Five protons and six neutrons in the 0f7/2 shell with a Gaussian force: bounds on the lowest T = 1/2 level

Five protons and six neutrons occupy one j = 7/2 orbit, a finite basis of 16 states, as in the simplest model of ⁵¹Mn on a ⁴⁰Ca core. In MeV,
H = −2 n₀ − 0.94 n₁ − 0.41 n₂ − 0.53 n₃ − 0.21 n₄ − 0.59 n₅ − 0.11 n₆ − 1.25 n₇,
where n_J counts the pairs of angular momentum J = 0, …, 7 (isospin 1 for even J, 0 for odd). The pair energies come, scaled and rounded, from an attraction ∝ exp(−r²/μ²) in even partial waves, and a repulsion half as strong in odd ones, with μ = 0.5 in units of the oscillator length. Bound E, the lowest of the 82 levels with isospin T = 1/2 and any total spin I.

Bounds are rounded outwards (lower ones down, upper ones up), and the certificate's collected terms down. Gaps and percentages come from the printed numbers.

⟨H⟩ depends only on the mean n_J ≥ 0, so minimizing it under any conditions that every state obeys bounds E from below. There are 11·10/2 = 55 pairs, so E ≥ 55·(−2) = −110. Written as a sum over pairs, T² fixes Y = n₀ + n₂ + n₄ + n₆ at T(T + 1)/2 + 3·11·9/8 = 75/2. These sum rules give −96.88, at n₀ = 75/2 and n₇ = 35/2.

The square of the rank-k multipole operator (k = 1, …, 7) can't be negative. Recoupled into pairs, it is G_k = 11 + 2 Σ R_k(J) n_J ≥ 0, with R_k(J) = −8(−1)^J{7/2 7/2 J; 7/2 7/2 k} (a 6j symbol). The isovector one (k ≥ 1) is G′_k = 33 + 2 (Σ_(J even) − 3 Σ_(J odd)) R_k(J) n_J ≥ 0. The five holes form pairs too. In a channel of w = 2J + 1 (singlet) or 3(2J + 1) (triplet) states, reordering the operators counts h_J = n_J + w(1 − 2·11/16) ≥ 0 of them, so n₀ ≥ 9/8, n₁ ≥ 9/8, n₂ ≥ 45/8, n₃ ≥ 21/8, n₄ ≥ 81/8, n₅ ≥ 33/8, n₆ ≥ 117/8 and n₇ ≥ 45/8. The SO(5) quasi-spin Casimir gives n₀ = [(11 − v)(11 − v)/4 + t(t + 1) − 3/4]/8 at seniority v and reduced isospin t. State counting allows (v, t) = (1, 1/2), (3, 3/2), (3, 1/2) and (5, 1/2), with n₀ = 25/8, 19/8, 2 and 9/8, so n₀ ≤ 25/8.

Of these 23 inequalities the minimum violates 15. Each step imposes the violated one that raises the bound most. Only the closest runners-up are named, and bounds come from the unrounded minima.
1. Imposing n₀ ≤ 25/8 gives E ≥ −42.22, at n₀ = 25/8, n₂ = 275/8 and n₇ = 35/2. In its place, G₇ (which was −64) would give −56.62, G′₇ (which was −42) would give −57.08 and G₃ (which was −57) would give −61.65.
2. G₇ = 11 − (12870 n₀ − 10010 n₁ + 6006 n₂ − 2730 n₃ + 910 n₄ − 210 n₅ + 30 n₆ − 2 n₇)/6435 is −27.3 there. Imposing G₇ ≥ 0 gives E ≥ −36.77, at n₀ = 25/8, n₁ = 35/2, n₂ ≈ 34.23 and n₄ ≈ 0.140. In its place, n₆ ≥ 117/8 would give −37.84, G′₁ (which was −111) would give −38.89 and G₁ (which was −24) would give −39.12.
3. Imposing n₅ ≥ 33/8 gives E ≥ −33.74, at n₀ = 25/8, n₁ = 107/8, n₂ ≈ 26.30, n₄ ≈ 8.07 and n₅ = 33/8. In its place, G′₂ (which was −14) would give −34.70.
4. Imposing n₃ ≥ 21/8 gives E ≥ −31.91, at n₀ = 25/8, n₁ = 43/4, n₂ ≈ 22.55, n₃ = 21/8, n₄ ≈ 11.82 and n₅ = 33/8. In its place, G₆ (which was −14) would give −32.24.
5. G₁ = 11 − (126 n₀ + 118 n₁ + 102 n₂ + 78 n₃ + 46 n₄ + 6 n₅ − 42 n₆ − 98 n₇)/63 is −64.2 there. Imposing G₁ ≥ 0 gives E ≥ −30.57, at n₀ = 25/8, n₂ ≈ 2.63, n₃ = 21/8, n₄ ≈ 24.87, n₅ = 33/8, n₆ ≈ 6.88 and n₇ = 43/4. In its place, n₆ ≥ 117/8 would give −30.73.
6. G′₁ = 33 − (126 n₀ − 354 n₁ + 102 n₂ − 234 n₃ + 46 n₄ − 18 n₅ − 42 n₆ + 294 n₇)/63 is −30.3 there. Imposing G′₁ ≥ 0 gives E ≥ −30.15, at n₀ = 25/8, n₁ ≈ 2.21, n₂ ≈ 8.56, n₃ = 21/8, n₄ ≈ 9.74, n₅ = 33/8, n₆ ≈ 16.08 and n₇ ≈ 8.54. In its place, n₆ ≥ 117/8 would give −30.22.
7. G₃ = 11 − (462 n₀ + 286 n₁ + 22 n₂ − 186 n₃ − 202 n₄ + 6 n₅ + 238 n₆ − 98 n₇)/231 is −1.22 there. Imposing G₃ ≥ 0 gives E ≥ −30.08, at n₀ = 25/8, n₁ ≈ 2.211, n₂ ≈ 7.999, n₃ = 21/8, n₄ ≈ 10.655, n₅ = 33/8, n₆ ≈ 15.721 and n₇ ≈ 8.539. In its place, n₄ ≥ 81/8 would give −30.12.
Now all 23 hold, and G₇ is no longer tight. For a certificate, subtract the conditions with rounded multipliers, collect terms, and give all 55 pairs the lowest coefficient:
H ≥ H − 1.4112 (25/8 − n₀) − 0.48886 h₅ − 0.35894 h₃ − 0.087434 G₁ − 0.069384 G′₁ − 0.0625 G₃ − 0.93858 (Y − 75/2)
≥ 29.8065 − 1.0888 n₀ − 1.0888 n₁ − 1.0888 n₂ − 1.0888 n₃ − 1.0888 n₄ − 1.0888 n₅ − 1.0888 n₆ − 1.0888 n₇
≥ 29.8065 − 55·1.0888 ≥ −30.08.
Leaving out one group at a time, the linear program falls to −30.81 without seniority, to −30.55 without the hole pairs, to −30.42 without the odd-rank G_k and to −30.22 without the G′_k, and can spare the even-rank G_k.

Trial states in this sector bound E from above. The one of seniority 1, with n_J ≈ 3.13, 1.46, 6.37, 3.40, 11.46, 5.35, 16.55, 7.29, gives E ≤ −28.53. The best T = 1/2 vector in 133 determinants (30 ms), with n_J ≈ 3.00, 1.69, 6.73, 3.21, 11.43, 4.91, 16.34, 7.69, gives E ≤ −28.75. The best vector's excess of 1.33 MeV over −30.08 comes from the certificate's terms (multiplier times value in the unrounded state), led by 0.069384·5.61 for G′₁ (29%), 0.48886·0.786 for h₅ (29%), 0.35894·0.590 for h₃ (16%), 1.4112·0.121 for (25/8 − n₀) (13%) and 0.087434·1.00 for G₁ (7%).

For O of the form a†a†a† (T1) or a†a†a (T2), the three-body terms of O†O + OO† ≥ 0 cancel, which leaves 37 matrix conditions on the n_J, of size ≤ 8. Step 7 violates ten, above all T2 at rank 9/2 and isospin 1/2. That one implies −67 n₀ + 128 n₁ − 41 n₂ + 146 n₃ − 7 n₄ + 49 n₅ + 15 n₆ − 66 n₇ ≥ 0, where step 7 has −71, and this cut alone gives −29.86. With all 37, a minimum (uncertified) has n_J ≈ 3.13, 2.11, 7.35, 2.95, 11.12, 4.26, 15.90, 8.18.
conditions | E ≥ | gap | time
sum rules | −96.88 | 1981% | <1 ms
linear program | −30.08 | 39% | 1 ms
+ T1 | −30.08 | 39% | 20 ms
+ T2 | −29.64 | 26% | 40 ms
Gaps to the upper bound are shares of the 3.44 MeV of binding below −25.31, the mean energy of all T = 1/2 states. So −29.64 ≤ E ≤ −28.75 MeV, with the lower bound from the T2 row, whose own certificate isn't printed.

With five protons, other numbers of neutrons and the least isospin that each allows, the two lower bounds and the upper one are:
neutrons | levels | linear program | + T1, T2 | E ≤
4 | 180 | −23.02 | −21.97 | −21.04
5 | 90 | −25.98 | −25.16 | −24.15
6 | 82 | −30.08 | −29.64 | −28.75
7 | 34 | −32.46 | −32.26 | −31.50
8 | 6 | −35.82 | −35.80 | −35.62
The second difference E(5) + E(7) − 2E(6) is therefore between 0.08 and 3.63 MeV. So E(6) lies below the mean of its neighbours.